Casimir inequalities for a spin-(1, ½) Heisenberg strip with two sites, one triangle and two squares per cell

Each cell n ∈ ℤ has spins aₙ and bₙ of lengths 1 and ½ (ħ = 1), and

H = Σₙ [2 (aₙ·aₙ₊₁ + aₙ·bₙ₊₁ + bₙ·aₙ₊₂) + aₙ·aₙ₊₂].

Bound the ground-state energy per cell, e, in exact rationals by adding angular momenta.

Bounds and percentage ranges are rounded outwards (lower ends down, upper ends up), but a fraction's decimal after ≈ is rounded to the nearest. The gap and percentages come from the printed bounds.

Averaged over n, let x = ⟨aₙ·aₙ₊₁⟩, y = ⟨aₙ·bₙ₊₁ + bₙ·aₙ₊₂⟩/2 and z = ⟨aₙ·aₙ₊₂⟩, so that e = 2x + 4y + z. A block here is two groups of spins, with one coupling inside each and one between them. The pairs in a group of total length A add up to [A(A + 1) − Σs(s + 1)]/2, and groups of lengths A ≥ B have a scalar product in [−B(A + 1), AB]. A block's lowest level, averaged over its images under the lattice's symmetries, is a linear inequality on the means, and a linear program combines these.

Single bonds give x ≥ −2, y ≥ −1 and z ≥ −2, so e ≥ −4 − 4 − 2 = −10.

Blocks of three spins:
- (a₁ + a₂ + a₃)² ≥ 0 puts its three pairs' sum at or above (0 − 3×2)/2, so 2x + z ≥ −3 (the last optimum had −6).
- b₂·(a₁ + a₄) ≥ −½×(2 + 1), so y ≥ −3/4 (was −1).
Then e = (2x + z) + 4y ≥ −3 − 3 = −6. An optimal point is x = −1, y = −3/4, z = −1.

Blocks of four spins:
- With a₂ + a₃ of length 0, 1 or 2, (a₁ + a₄)·(a₂ + a₃) + 3 a₂·a₃ is at least 0 − 6 = −6, −3 − 3 = −6 or −6 + 3 = −3, so 5x + 2z ≥ −6 (was −7).
- With a₂ + a₃ of length 0, 1 or 2, 2 (a₁ + a₄)·(a₂ + a₃) + 3 a₂·a₃ is at least 0 − 6 = −6, −6 − 3 = −9 or −12 + 3 = −9, so 7x + 4z ≥ −9 (was −11).
Then e = (1/6)(5x + 2z) + (1/6)(7x + 4z) + 4y ≥ −1 − 3/2 − 3 = −11/2 = −5.5. An optimal point is x = −1, y = −3/4, z = −1/2. Such blocks of five or six gain nothing in x, y and z alone.

Bring in the uncoupled p = ⟨aₙ·bₙ + bₙ·aₙ₊₁⟩/2, q = ⟨bₙ·bₙ₊₂⟩, r = ⟨aₙ·bₙ₊₂ + bₙ·aₙ₊₃⟩/2 and t = ⟨aₙ·aₙ₊₃⟩, which must cancel in the end:
- Of the 12 choices of length for a₁ + b₁ + b₃ + a₄ and a₂ + a₃, 3 (a₂ + a₃)·(a₁ + b₁ + b₃ + a₄) + a₁·b₁ + a₁·b₃ + a₁·a₄ + b₁·b₃ + b₁·a₄ + b₃·a₄ + 6 a₂·a₃ is least at (0, 0), (2, 1), (3, 1) and (3, 2), the first giving 0 − 11/4 − 12 = −59/4, so 12x + 6y + 6z + 8p + q + 2r + t ≥ −59/4.
- With a₁ + a₂ of length 0, 1 or 2, −4 b₁·(a₁ + a₂) + a₁·a₂ is at least 0 − 2 = −2, −2 − 1 = −3 or −4 + 1 = −3, so x − 8p ≥ −3.
- With a₁ + b₁ + a₃ of length ½, 3/2 or 5/2, −3 b₃·(a₁ + b₁ + a₃) + a₁·b₁ + a₁·a₃ + b₁·a₃ is at least −3/4 − 2 = −11/4, −9/4 − 1/2 = −11/4 or −15/4 + 2 = −7/4, so y + z − 2p − 3q − 3r ≥ −11/4.
- With a₁ + a₃ of length 0, 1 or 2, −4 b₃·(a₁ + a₃) + a₁·a₃ is at least 0 − 2 = −2, −2 − 1 = −3 or −4 + 1 = −3, so z − 4p − 4r ≥ −3.
- With a₁ + b₁ of length ½ or 3/2, −3 a₄·(a₁ + b₁) + 2 a₁·b₁ is at least −3/2 − 2 = −7/2 or −9/2 + 1 = −7/2, so 2p − 3r − 3t ≥ −7/2.
- a₁·a₄ ≤ 1×1, so t ≤ 1.
Then e = (51/329)(12x + 6y + 6z + 8p + q + 2r + t) + (46/329)(x − 8p) + (993/329)y + (17/329)(y + z − 2p − 3q − 3r) + (6/329)(z − 4p − 4r) + (9/329)(2p − 3r − 3t) − (24/329)t ≥ −3009/1316 − 138/329 − 2979/1316 − 187/1316 − 18/329 − 9/94 − 24/329 = −1003/188 ≈ −5.3351. An optimal point is x = −83/94, y = −3/4, z = −107/188, p = 199/752, q = −2/47, r = 129/376, t = 1.

All two-group blocks of up to six among nine consecutive spins (ordered a₁, b₁, a₂, …), with 12 unknowns, give e ≥ −5.2504 from 11 inequalities, a separate certificate that is not printed. The uncoupled p, q, r and t were picked with hindsight, by trying subsets of the means in this program's certificate.

From above, take products of blocks in which two groups at full length are coupled to their least total spin. The projection theorem gives the moments, and a bond between blocks has their product. Periods of 1, 2, 3 and 4 cells were searched.
- Single spins, repeated every three cells: point a₁, b₁, b₃ up and a₂, b₂, a₃ down. Then x = (−2×1 + 1)/3 = −1/3, y = −1/2 and z = (−2×1 + 1)/3 = −1/3, so e ≤ −3.
- Pairs, repeated every three cells: couple a₃ with b₁ to total spin ½, pointing down, so that ⟨b₁·a₃⟩ = −1, ⟨aᶻ₃⟩ = −2/3 and ⟨bᶻ₁⟩ = 1/6; point a₁, b₃ up and a₂, b₂ down. Then x = (−1 + 2/3 − 2/3)/3 = −1/3, y = (−4×1/2 − 1/9 − 1)/6 = −14/27 and z = (−2/3 − 1 + 2/3)/3 = −1/3, so e ≤ −83/27 ≈ −3.0741.
- Up to four spins, repeated every two cells: couple a₁ + b₃ (spin 3/2) with a₂ + b₂ (spin 3/2) to a singlet, so that, for example, ⟨a₁·a₂⟩ = −5/3, ⟨a₁·b₂⟩ = −5/6 and ⟨b₂·b₃⟩ = −5/12. Then x = (−5/3 + 0)/2 = −5/6, y = (−2×5/6 + 2×0)/4 = −5/12 and z = 0, so e ≤ −10/3 ≈ −3.3333.

Numerically, locally translation-invariant density matrices on 9 spins certify e ≥ −4.827 (2 s for the best cluster tried), and a matrix-product state of bond dimension 32 certifies e ≤ −4.523 (1 s). The gap between the rational bounds −5.2504 (from all two-group blocks) and −10/3 is 1.92, about 42% of |e| ≈ 4.523. By the numerical bounds, the rational lower bound's own error is 22 to 38% of that gap.

The matrix-product state has x = −0.665, y = −0.677, z = −0.484, p = 0.232, q = −0.105, r = 0.218 and t = 0.796 (uncertified). Its excess over −1003/188, which includes its own error, is the sum of each inequality's slack times its multiplier:

inequality | slack | multiplier | product
12x + 6y + 6z + 8p + q + 2r + t ≥ −59/4 | 2.787 | 51/329 | 0.432
x − 8p ≥ −3 | 0.479 | 46/329 | 0.067
y ≥ −3/4 | 0.073 | 993/329 | 0.220
y + z − 2p − 3q − 3r ≥ −11/4 | 0.786 | 17/329 | 0.041
z − 4p − 4r ≥ −3 | 0.716 | 6/329 | 0.013
2p − 3r − 3t ≥ −7/2 | 0.922 | 9/329 | 0.025
t ≤ 1 | 0.204 | 24/329 | 0.015

These products, from the rounded means, add up to 0.813.

With coupling J on the z bonds, e = 2x + 4y + Jz. Keep to coupled pairs. Other blocks then matter too:
- a₃·(b₁ + a₂ + a₄ + b₄) ≥ −1×(3 + 1), so x + y ≥ −2.
- a₃·(a₁ + b₁ + b₄ + a₅) ≥ −1×(3 + 1), so y + z ≥ −2.
- a₃·(a₁ + a₅) ≥ −1×(2 + 1), so z ≥ −3/2.

J | optimal x, y, z | e ≥
0 to 4/5 | −5/4, −3/4, 1/8 | −11/2 + (1/8)J
4/5 to 8/7 | −1, −3/4, −1/2 | −5 − (1/2)J
8/7 to 36/7 | −4/7, −3/4, −5/4 | −29/7 − (5/4)J
36/7 to 8 | −3/7, −1/2, −3/2 | −20/7 − (3/2)J